An entropy bound for a polygonal well

(a) A particle in the plane has H = −∇² + N² (ħ²/2m = 1), where N = max[|y − 3x|, |−x − 3y|, |3x − 3y|]. Enclose its lowest energy E₀.
(b) As in (a), with N = max[|3y − 3x|, |−4x − y|, |−x − 3y|].
(c) As in (a), with N = max[|3y − 3x|, |−6x − y|, |−x − 3y|].

Bounds are rounded outwards (lower ones down, upper ones up). Percentage gaps come from the rounded numbers as printed.

(a) Cut the polygon N ≤ 1 into triangles from the origin, which come in opposite pairs. Half of the polygon's sides are
  y − 3x = 1 from (−1/3, 0) to (−2/5, −1/5): area 1/30, |∇N|² = 10
  −x − 3y = 1 from (−2/5, −1/5) to (0, −1/3): area 1/15, |∇N|² = 10
  3x − 3y = 1 from (0, −1/3) to (1/3, 0): area 1/18, |∇N|² = 18
So its area is A = 2(1/30 + 1/15 + 1/18) = 14/45, and |∇N|² has the mean μ = 2(1/3 + 2/3 + 1)/(14/45) = 90/7.

The logarithmic Sobolev inequality and Gibbs's principle give βE₀ ≥ 2 + ln(πβ/Z) for every β > 0, where Z = ∫exp(−βN²) = A/β. The best β makes the right side 2. The logarithmic Sobolev bound is E₀ ≥ 2√(π/A) = 2√(45π/14) = 3√70·√π/7 > 6.35.

A maximum exceeds an average, so N² ≥ (1/3)(−x − 3y)² + (2/3)(3x − 3y)² = 19x²/3 − 10xy + 9y². With that oscillator's matrix M, E₀ ≥ √(tr M + 2√det M) = √(46/3 + 2√32) = √(46/3 + 8√2) > 5.16, which is worse.

The state exp(−aN²/2) has the energy μa + 1/a. The best width of the trial state gives E₀ ≤ 2√μ = 2√(90/7) = 6√70/7 < 7.18.

So 6.35 ≤ E₀ ≤ 7.18, a gap of 12% of the upper bound. A grid gives about 6.58 (uncertified).

(b) Half of the polygon's sides are
  3y − 3x = 1 from (0, 1/3) to (−4/15, 1/15): area 2/45, |∇N|² = 18
  −4x − y = 1 from (−4/15, 1/15) to (−2/11, −3/11): area 7/165, |∇N|² = 17
  −x − 3y = 1 from (−2/11, −3/11) to (0, −1/3): area 1/33, |∇N|² = 10
So its area is A = 2(2/45 + 7/165 + 1/33) = 116/495, and |∇N|² has the mean μ = 2(4/5 + 119/165 + 10/33)/(116/495) = 903/58.

The logarithmic Sobolev bound is E₀ ≥ 2√(π/A) = 2√(495π/116) = 3√1595·√π/29 > 7.32.

A maximum exceeds an average, so N² ≥ (1/2)(3y − 3x)² + (1/2)(−4x − y)² = 25x²/2 − 5xy + 5y². With that oscillator's matrix M, E₀ ≥ √(tr M + 2√det M) = √(35/2 + 2√(225/4)) = √130/2 > 5.70, which is worse.

The best width of the trial state gives E₀ ≤ 2√μ = 2√(903/58) = √52374/29 < 7.90.

So 7.32 ≤ E₀ ≤ 7.90, a gap of 7.3% of the upper bound. A grid gives about 7.44 (uncertified).

(c) Half of the polygon's sides are
  3y − 3x = 1 from (0, 1/3) to (−4/21, 1/7): area 2/63, |∇N|² = 18
  −6x − y = 1 from (−4/21, 1/7) to (−2/17, −5/17): area 13/357, |∇N|² = 37
  −x − 3y = 1 from (−2/17, −5/17) to (0, −1/3): area 1/51, |∇N|² = 10
So its area is A = 2(2/63 + 13/357 + 1/51) = 188/1071, and |∇N|² has the mean μ = 2(4/7 + 481/357 + 10/51)/(188/1071) = 2265/94.

The logarithmic Sobolev bound is E₀ ≥ 2√(π/A) = 2√(1071π/188) = 3√5593·√π/47 > 8.46.

A maximum exceeds an average, so N² ≥ (1/3)(3y − 3x)² + (2/3)(−6x − y)² = 27x² + 2xy + 11y²/3. With that oscillator's matrix M, E₀ ≥ √(tr M + 2√det M) = √(92/3 + 2√98) = √(92/3 + 14√2) > 7.10, which is worse.

The best width of the trial state gives E₀ ≤ 2√μ = 2√(2265/94) = √212910/47 < 9.82.

So 8.46 ≤ E₀ ≤ 9.82, a gap of 14% of the upper bound. A grid gives about 8.94 (uncertified).